Three qubits on a chain with XX coupling, and one mode with rotating-wave coupling

With Pauli matrices X, Y, Z and an untruncated oscillator a, in units of a's quantum,
H = 1.5(Z₁ + Z₂) + 3Z₃ + 0.25(X₁X₂ + X₂X₃) + a†a + [(X₁ + X₂ + X₃ − i(Y₁ + Y₂ + Y₃))a† + h.c.].
Bound the ground energy E from below, by sums of squares and by constraints on the ground state's moments.

Bounds are rounded outwards (lower ones down, upper ones up). Gaps and percentages come from the printed numbers, unless stated otherwise.

H is real and commutes with Z₁Z₂Z₃(−1)^(a†a). A Ritz state with up to 20 quanta gives E ≤ −10.34632, which is S ≈ 4.33 below the uncoupled level at −6.017. Dropping the square A†A with A = X₁ + X₂ + X₃ − i(Y₁ + Y₂ + Y₃) + a leaves −6 − 0.5(Z₁ + Z₂) + Z₃ − 1.75(X₁X₂ + X₂X₃) − 2(Y₁Y₂ + X₁X₃ + Y₁Y₃ + Y₂Y₃), so E ≥ −13.8806, a gap of 0.82 S.

Any other squares A†A may be dropped too, if what remains acts on the qubits alone. Letting A combine a, a† and qubit operators of the same symmetry gives −11.7082, closing 61% of that gap. Further terms in A, the best pair first, with the runners-up in brackets:
Z₂a and Z₂a†: −10.3953, 99% closed (in their place, the pair with Z₁a would reach about −10.3987 and that with Z₃a −10.5749).
iY₁X₂a and iY₁X₂a†: −10.3819, 99% closed (in their place, the pair with Y₁Y₂a would reach about −10.3819 and that with iX₂Y₃a −10.3829).
X₁X₂a and X₁X₂a†: −10.3634, 99.5% closed (in their place, the pair with Z₁Z₂a would reach about −10.3634 and that with Z₁a −10.3634).

Allowing every A that is linear in the oscillator is the same as minimizing ⟨H⟩ over moments of degree 2 with all ⟨A†A⟩ ≥ 0, and gives −10.3551. An eigenstate also has ⟨[H, O]⟩ = 0, which that optimum violates. Of the most violated cases, these four gain most, with shares from unrounded bounds:
[H, iY₁Y₂Y₃a] = −Y₁Y₂ − Y₁Y₃ − Y₂Y₃ − Y₁Y₂Z₃ − Y₁Z₂Y₃ − Z₁Y₂Y₃ + 3(X₁Y₂Y₃a + Y₁X₂Y₃a) + 6Y₁Y₂X₃a − iY₁Y₂Y₃a − 2(Y₁Y₂Z₃a² + Y₁Y₂Z₃a†a + Y₁Z₂Y₃a² + Y₁Z₂Y₃a†a + Z₁Y₂Y₃a² + Z₁Y₂Y₃a†a) has the mean −0.32. Imposed alone, it closes 22% of what is left.
[H, iX₁Y₂X₃a] = −i(X₁Y₂ + Y₂X₃) − X₁X₃ − i(X₁Y₂Z₃ + Z₁Y₂X₃) − X₁Z₂X₃ − 0.5(X₁Z₂a + Z₂X₃a) + 3(X₁X₂X₃a − Y₁Y₂X₃a) − iX₁Y₂X₃a − 6X₁Y₂Y₃a + 2i(X₁Y₂Z₃a² − X₁Y₂Z₃a†a + Z₁Y₂X₃a² − Z₁Y₂X₃a†a) − 2(X₁Z₂X₃a² + X₁Z₂X₃a†a) has the mean 0.34. Imposed alone, it closes 12% of what is left.
[H, iX₁X₂Y₃a] = −X₁X₂ − i(X₁Y₃ + X₂Y₃) − X₁X₂Z₃ − i(X₁Z₂Y₃ + Z₁X₂Y₃) − 0.5X₁Z₃a + 6X₁X₂X₃a − iX₁X₂Y₃a − 3(X₁Y₂Y₃a + Y₁X₂Y₃a) − 2(X₁X₂Z₃a² + X₁X₂Z₃a†a) + 2i(X₁Z₂Y₃a² − X₁Z₂Y₃a†a + Z₁X₂Y₃a² − Z₁X₂Y₃a†a) has the mean 0.34. Imposed alone, it closes 12% of what is left.
[H, iY₁X₂X₃a] = −i(Y₁X₂ + Y₁X₃) − X₂X₃ − i(Y₁X₂Z₃ + Y₁Z₂X₃) − Z₁X₂X₃ − 0.5Z₁X₃a + 3(X₁X₂X₃a − Y₁Y₂X₃a) − iY₁X₂X₃a − 6Y₁X₂Y₃a + 2i(Y₁X₂Z₃a² − Y₁X₂Z₃a†a + Y₁Z₂X₃a² − Y₁Z₂X₃a†a) − 2(Z₁X₂X₃a² + Z₁X₂X₃a†a) has the mean 0.33. Imposed alone, it closes 12% of what is left.
A ground state has ⟨O†[H, O]⟩ ≥ 0 as well, since O cannot lower its energy. One case limits the fourth moment:
O = a²: ⟨2(X₁a†²a + X₂a†²a + X₃a†²a) − 2i(Y₁a†²a + Y₂a†²a + Y₃a†²a) + 2a†²a²⟩ ≤ 0.

In the table O runs over the products whose commutator fits the degree, and ⟨Oᵢ†[H, Oⱼ]⟩ is a positive matrix. A row keeps the bound from a subset of its constraints if that came out higher.
constraints | moments | lower bound | gap/S | time
degree 2: squares | 103 | −10.3551 | 0.0020 | 30 ms
and [H, O] | 103 | −10.3501 | 8.7e-4 | 40 ms
and O†[H, O] | 103 | −10.3499 | 8.3e-4 | 0.1 s
degree 4: squares alone | 251 | −10.3551 | 0.0020 | 0.3 s
and O†[H, O] for O = a² | 251 | −10.3495 | 7.3e-4 | 0.2 s
and [H, O] | 251 | −10.3484 | 4.8e-4 | 0.2 s
and O†[H, O] | 251 | −10.3484* | 4.8e-4 | 4 s
*Proved, but the solver was too inaccurate to tell whether these constraints give more.
Squares of degree 4 alone gain nothing, as their quartic terms cannot cancel. The solver's residuals are bounded with the ground state's ‖aᵏψ‖ ≤ 6ᵏ, which follows from taking those powers for O.

With ⟨H⟩ held below the Ritz bound, the sixth row encloses these moments of the equal mixture of ground states:
moment | first row's optimum (uncertified) | proved
⟨Z₁⟩ | −0.230 | [−0.232, −0.228]
⟨Z₂⟩ | −0.231 | [−0.233, −0.229]
⟨Z₃⟩ | −0.452 | [−0.455, −0.449]
⟨X₁X₂⟩ | 0.086 | [0.06, 0.11]
⟨X₂X₃⟩ | 0.076 | [0.06, 0.09]
⟨X₁a⟩ | −0.319 | [−0.37, −0.27]
⟨iY₁a⟩ | −2.465 | [−2.51, −2.42]
⟨X₂a⟩ | −0.308 | [−0.36, −0.26]
⟨iY₂a⟩ | −2.473 | [−2.52, −2.43]